Cutting a C₁₃H₁₃ radical with one hexagon into fragments: lower bounds in the Hubbard model

The molecule is C₁₃H₁₃, with the SMILES [CH2]C1=CC=CC(=C(C=C)C=C)C1=C. Its 13 carbons, numbered in that order, have one π orbital each, and the 13 bonds are 1–2–…–9, 10–11, 12–13, 2–12, 6–12 and 7–10. The Hamiltonian is H = −t Σ hᵢⱼ + U Σ nᵢ↑nᵢ↓, where hᵢⱼ = Σσ (c†ᵢσ cⱼσ + h.c.) hops along a bond. Here t = 1 and U = 6, so energies are in units of t.

We bound E₀, the lowest energy of this finite lattice model with 13 π electrons, using interacting pieces of at most six atoms.

Bounds are rounded outwards (lower ones down, upper ones up, after a tiny safety margin that can shift even round values). Gaps and percentages come from the printed numbers.

From above, the best determinant found gives −4.181 and a matrix-product state of bond dimension 200 gives E₀ ≤ −5.385, with a hopping energy of −9.86. For a lower bound, put xᵢ = nᵢ − 1 and qᵢ = xᵢ²/2. Since Σxᵢ = 0, the on-site terms equal 6Σqᵢ. If H is cut into pieces, E₀ is at least the sum of their lowest eigenvalues, each taken over all electron numbers N and spins S (Anderson's bound).

Start with the hexagons with linking pieces. A linking piece is a bond that those rings miss, with its neighbours if that makes at most six. Each term is shared equally among those of the six pieces that contain it. Like pieces share a row.

piece | how many | N, S | energy ≥
−h₁₂ − (1/2)h₂₃ − (1/3)h₂,₁₂ + 6q₁ + 2q₂ + 3q₃ + (3/2)q₁₂ | 1 | 4, 1 | −1.0030
−0.5(h₂₃ + h₅₆) − (1/3)(h₂,₁₂ + h₆,₁₂) − (h₃₄ + h₄₅) + 2q₂ + 3(q₃ + q₅) + 6q₄ + 1.2q₆ + 1.5q₁₂ | 1 | 6, 0 | −2.0495
−(1/3)(h₂,₁₂ + h₆,₁₂) − h₁₂,₁₃ + 2q₂ + 1.2q₆ + 1.5q₁₂ + 6q₁₃ | 1 | 4, 1 | −0.9984
−0.5h₅₆ − (1/3)(h₆₇ + h₆,₁₂ + h₇₈ + h₇,₁₀) + 3q₅ + 1.2q₆ + 2(q₇ + q₈ + q₁₀) + 1.5q₁₂ | 1 | 6, 0 | −0.8922
−(1/3)(h₆₇ + h₇₈ + h₇,₁₀) − h₈₉ + 1.2q₆ + 2(q₇ + q₈ + q₁₀) + 6q₉ | 2 | 5, 1/2 | −1.2132

So E₀ ≥ −1.0030 − 2.0495 − 0.9984 − 0.8922 − 2×1.2132 = −7.3695. The pieces' ground states disagree: ⟨h₆,₁₂⟩ is 0.50 in {2, 6, 12, 13} but 1.07 in {2, 3, 4, 5, 6, 12} (the symmetry-averaged trial state has 0.58), and ⟨q₆⟩ is 0.022 in {2, 6, 12, 13} but 0.108 in {5, 6, 7, 8, 10, 12} (the trial state has 0.075). Moving a little of a term to the piece where it contributes the higher energy raises the sum.

The next table tunes the shares, then adds a free-electron piece that spans the whole graph (its minimum is −Σ|one-electron levels|), and then lets overlapping pieces trade terms Sᵢ·Sⱼ, xᵢxⱼ and longer hops that cancel in the sum. A piece that lies inside a larger one is dropped.

pieces | how many | atoms in each | equal | tuned | free piece | trades | gap/hopping energy | seconds
bonds | 13 | 2 | −13.320 | −13.001 | −11.271 | −11.271 | 60% | 2.5
stars (an atom and its neighbours) | 9 | 3–4 | −7.636 | −6.306 | −6.306 | −6.232 | 8.6% | 3.2
connected triples | 17 | 3 | −8.652 | −7.415 | −7.415 | −7.322 | 20% | 6.0
hexagons with linking pieces | 6 | 4–6 | −7.370 | −5.921 | −5.921 | −5.801 | 4.2% | 17
connected sets of four | 26 | 4 | −8.578 | −6.181 | −6.181 | −6.038 | 6.6% | 29
bonds with all their neighbours | 9 | 4–6 | −7.519 | −5.918 | −5.918 | −5.813 | 4.3% | 39

For the hexagons with linking pieces, the three steps remove 73%, 0% and 6% of the equal shares' gap.

Here is a whole certificate on the bonds with all their neighbours, with the shares from the column “tuned” rounded. Copies are images under the symmetry (8↔10, 9↔11). A piece's slack is its mean in the symmetry-averaged trial state less its bound.

piece | copies | N, S | energy ≥ | slack
−0.9h₁₂ − 0.95h₂₃ − 0.45h₂,₁₂ − 0.4h₃₄ + 5.55(q₁ + q₂) + 4.95q₃ + 0.3q₄ − 0.1q₁₂ | 1 | 4, 0 or 6, 0 | −1.179 | 0.090
−0.1(h₁₂ + h₂,₁₂ + h₁₂,₁₃) − 0.05(h₂₃ + h₆,₁₂) + 0.45q₁ + 0.55(q₂ + q₁₂) + 0.05q₃ + 0.5q₁₃ | 1 | 6, 0 | −0.189 | 0.011
0.05q₄ | 1 | 1, 1/2 | −0.001 | 0.004
−0.45(h₂,₁₂ + h₅₆ + h₆₇) − 0.85h₆,₁₂ − 0.9h₁₂,₁₃ − 0.1q₂ + 0.35q₅ + 4.65q₆ + 0.25q₇ + 5.55q₁₂ + 5.5q₁₃ | 1 | 6, 0 | −1.378 | 0.148
−0.6h₃₄ − 0.9h₄₅ − 0.3h₅₆ + q₃ + 5.55q₄ + 4.35q₅ − 0.2q₆ | 1 | 3, 1/2 or 5, 1/2 | −0.903 | 0.123
−0.1(h₄₅ + h₆,₁₂) − 0.25h₅₆ − 0.15h₆₇ + 0.1q₄ + 1.3q₅ + 1.55q₆ + 0.2q₇ | 1 | 5, 1/2 | −0.265 | 0.051
0.1q₆ + 0.05q₇ | 1 | 2, 0 or 2, 1 | −0.001 | 0.012
−0.2(h₆₇ + h₇,₁₀) − 0.8h₇₈ − h₈₉ − 0.05q₆ + 2.75q₇ + 5.7q₈ + 6q₉ + 0.3q₁₀ | 2 | 5, 1/2 | −1.023 | 0.070

So E₀ ≥ −1.179 − 0.189 − 0.001 − 1.378 − 0.903 − 0.265 − 0.001 − 2×1.023 = −5.962. The slacks of all copies add up to 0.579, which is this certificate's gap up to rounding, and 26% of that lies in the piece on {2, 5, 6, 7, 12, 13}. The best entry in the table of all the cuts gives −5.801 ≤ E₀ ≤ −5.385.